Partition function of an Ising antiferromagnet on a preferential-attachment graph

Spins σ = ±1 on sites a to h have H = −ΣJσσ′ over 12 bonds.
J = −1: ac, ad, ae, af, bc, bd, bg, cf, ch, de, eg, fh
Bound ln Z at kT = 2.

Bounds are rounded outwards (lower ones down, upper ones up), and the gaps between them come from the printed numbers.

As a trial state, keep only the tree ad, af, bc, bd, bg, eg, fh. Correlations multiply along it, with t = tanh(1/2) = 0.4621, so the other bonds' J⟨σσ⟩ are: ac via db, t³; ae via dbg, −t⁴; cf via bda, −t⁴; ch via bdaf, t⁵; de via bg, t³. Gibbs–Bogoliubov adds (2t³ − 2t⁴ + t⁵)/T to 8 ln 2 + 7 ln cosh(1/2), so ln Z ≥ 6.449. Retuning the tree's correlations gives 6.466, with bd moving most, to −0.59.

If a random tree contains each bond with probability ρ, then H is the mean of tree models with couplings J/ρ, and convexity bounds ln Z from above. With the two trees
ac, ad, ae, bc, bg, ch, fh
ae, af, bd, cf, ch, de, eg
equally likely, ln Z ≤ 8 ln 2 + 5 ln cosh(1) + 2 ln cosh(1/2) ≤ 7.955. Over all 247 spanning trees, ρ is the effective resistance: it runs from 118/247 on cf to 168/247 on bg. That gives 7.869.

Any n sites can hold Σρ ≤ n − 1, and within that limit the best ρ evens out |J|/ρ. The densest part is the whole graph, with Σ|J| = 12 for seven tree bonds. So ln Z ≤ 8 ln 2 + 7 ln cosh(6/7) ≤ 7.853, whatever the signs.

Splitting Z by the relative signs of some spins merges them into one, which feels the sum of their fields. Each line bounds one branch's ln Z with its own best ρ, after any constant ΣJσσ′/T among the merged spins.
c = f: field −2a − b − 2h; −1/2 + 7 ln 2 + 2 ln cosh(1) + 4 ln cosh(7/8) ≤ 6.588
c = −f: field −b; 1/2 + 7 ln 2 + 4 ln cosh(3/4) + ln cosh(1/2) ≤ 6.506
c = f = d: field −3a − 2b − e − 2h; −1/2 + 6 ln 2 + ln cosh(3/2) + 4 ln cosh(1) ≤ 6.250
c = f = −d: field −a + e − 2h; −1/2 + 6 ln 2 + ln cosh(1) + 2 ln cosh(3/4) + 2 ln cosh(1/2) ≤ 4.850
c = −f = d: field −a − 2b − e; 1/2 + 6 ln 2 + ln cosh(1) + 3 ln cosh(5/6) ≤ 6.033
c = −f = −d: field a + e; 1/2 + 6 ln 2 + 2 ln cosh(3/4) + 2 ln cosh(1/2) ≤ 5.416
c = f = d = a: field −2b − 2e − 2h; −2 + 5 ln 2 + 4 ln cosh(1) ≤ 3.20086
c = f = d = −a: field −2b − 2h; 1 + 5 ln 2 + 2 ln cosh(1) + 2 ln cosh(1/2) ≤ 5.57353
c = f = −d = a: field −2h; −1 + 5 ln 2 + ln cosh(1) + 2 ln cosh(1/2) ≤ 3.13975
c = f = −d = −a: field 2e − 2h; 5 ln 2 + 2 ln cosh(1) + 2 ln cosh(1/2) ≤ 4.57353
c = −f = d = a: field −2b − 2e; 5 ln 2 + 3 ln cosh(1) ≤ 4.76708
c = −f = d = −a: field −2b; 1 + 5 ln 2 + ln cosh(1) + 2 ln cosh(1/2) ≤ 5.13975
c = −f = −d = a: field 0; 1 + 5 ln 2 + 2 ln cosh(1/2) ≤ 4.70597
c = −f = −d = −a: field 2e; 5 ln 2 + ln cosh(1) + 2 ln cosh(1/2) ≤ 4.13975
The table sums Z over these branches and those of further splits, giving each its own retuned tree for the lower bound. The spins are picked greedily for the upper bound, in an untimed search. Gaps are relative to ln Z − 8 ln 2, which by enumeration is 1.211.
spins merged | ln Z ≥ | ln Z ≤ | gap | time
cf | 6.613 | 7.241 | 52% | 0.06 s
cfd | 6.683 | 7.161 | 39% | 0.1 s
cfda | 6.749 | 6.768 | 1.6% | 0.04 s
cfdag | 6.755 | 6.756 | 0.083% | 0.02 s

Of three rings of 3 bonds, all are frustrated; of three rings of 4 bonds, none is frustrated. Enumeration gives the levels −8 (×2), −6 (×14), −4 (×32), −2 (×54), … and ln Z = 6.756. Bethe's choice ρ = 1 gives 6.987, which the bounds already show to be too high. At other temperatures, without branching, ln Z is bounded as follows.
T | tree ≥ | exact | reweighted ≤
8 | 5.60 | 5.63 | 5.71
4 | 5.76 | 5.88 | 6.17
1 | 9.29 | 9.53 | 12.92
1/2 | 16.78 | 16.82 | 24.71